A particle in a convex quadrilateral

The vertices are A(0, 0), B(3, 2), C(2, 3) and D(0, 1). Bound the lowest eigenvalue λ of the continuum −∇² with hard walls.

Bounds are rounded outwards (lower ones down, upper ones up), and mean energies are rounded up. Gaps and errors come from the printed bounds.

Each side has a linear function d that vanishes on it, and a point's distance from it is d/|∇d|.

side | function | length | value at (2, 2) | length/distance
AB | d₁ = 3y − 2x | √13 | 2 | 13/2
BC | d₂ = 5 − x − y | √2 | 1 | 2
CD | d₃ = x + 1 − y | 2√2 | 1 | 4
DA | d₄ = x | 1 | 2 | 1/2

The area is S = 3.5, the perimeter P = 8.8482, and the last column adds up to Q = 13.000. As 2d₁ + d₂ + 5d₃ = 10, the inradius is R ≤ 10/(2√13 + √2 + 5√2) ≤ 0.6371. With j = 2.4048255… the first zero of J₀, the classical inequalities for convex regions give:

name | inequality | bound
Hersch | λ ≥ (π/2R)² | 6.078
Makai | λ ≥ (πP/4S)² | 3.942
Faber–Krahn | λ ≥ πj²/S | 5.190
Pólya–Szegő | λ ≤ j²Q/2S | 10.75
Pólya | λ ≤ (πP/2S)² | 15.77

Next, |∇ψ|² = (2/3)(∂yψ)² + (1/4)(∂xψ + ∂yψ)² + (1/12)(3∂xψ − ∂yψ)². The longest chords in these directions are (5/3)×(0, 1) (between C and (2, 4/3)), (5/2)×(1, 1) (between A and (5/2, 5/2)) and (1/2)×(3, −1) (between B and (3/2, 5/2)). On a chord t×v, the squared derivative along v costs at least π²/t², so λ ≥ π²(6/25 + 1/25 + 1/3) ≥ 6.053.

Barta's bound is the infimum of −∇²φ/φ for a positive φ. With φ = d₁ d₂^0.7 d₃ that ratio is

0.42/d₂² + 1.4/(d₁d₂) + 10/(d₁d₃).

Exact Bernstein coefficients on 20 triangles show it to be at least 5.94. At (1.9, 2.1), where d = (2.5, 1, 0.8, 1.9), it is 5.980. This bound is below Hersch's.

Crouzeix–Raviart elements prove λ₂ ≥ 12.7, so Temple's bound is mean − variance/(12.7 − mean). The trial states are d₁d₂d₃d₄ times a polynomial. The mean energy and variance below belong to the polynomial that is best for Temple, and Rayleigh's upper bound has its own.

degree | terms | mean | variance | Temple | Rayleigh | gap/Rayleigh | time
0 | 1 | 9.499 | 41.0 | no bound | 9.499 | – | 5 ms
1 | 3 | 8.872 | 7.23 | 6.983 | 8.863 | 21% | 8 ms
2 | 6 | 8.821 | 1.744 | 8.371 | 8.762 | 4.5% | 7 ms
4 | 15 | 8.7857 | 0.324 | 8.702 | 8.730 | 0.32% | 10 ms
6 | 28 | 8.8360 | 0.446 | 8.7205 | 8.7290 | 0.097% | 20 ms
8 | 45 | 8.8256 | 0.4016 | 8.7219 | 8.72881 | 0.079% | 40 ms

Lehmann–Goerisch with 396 quintic finite-element functions gives 8.728704 ≤ λ ≤ 8.728707. Measured from the latter, Temple's error at degree 8 is about 66 times Rayleigh's. At D, with 135.0°, ψ grows as r^1.33, but these polynomials as r².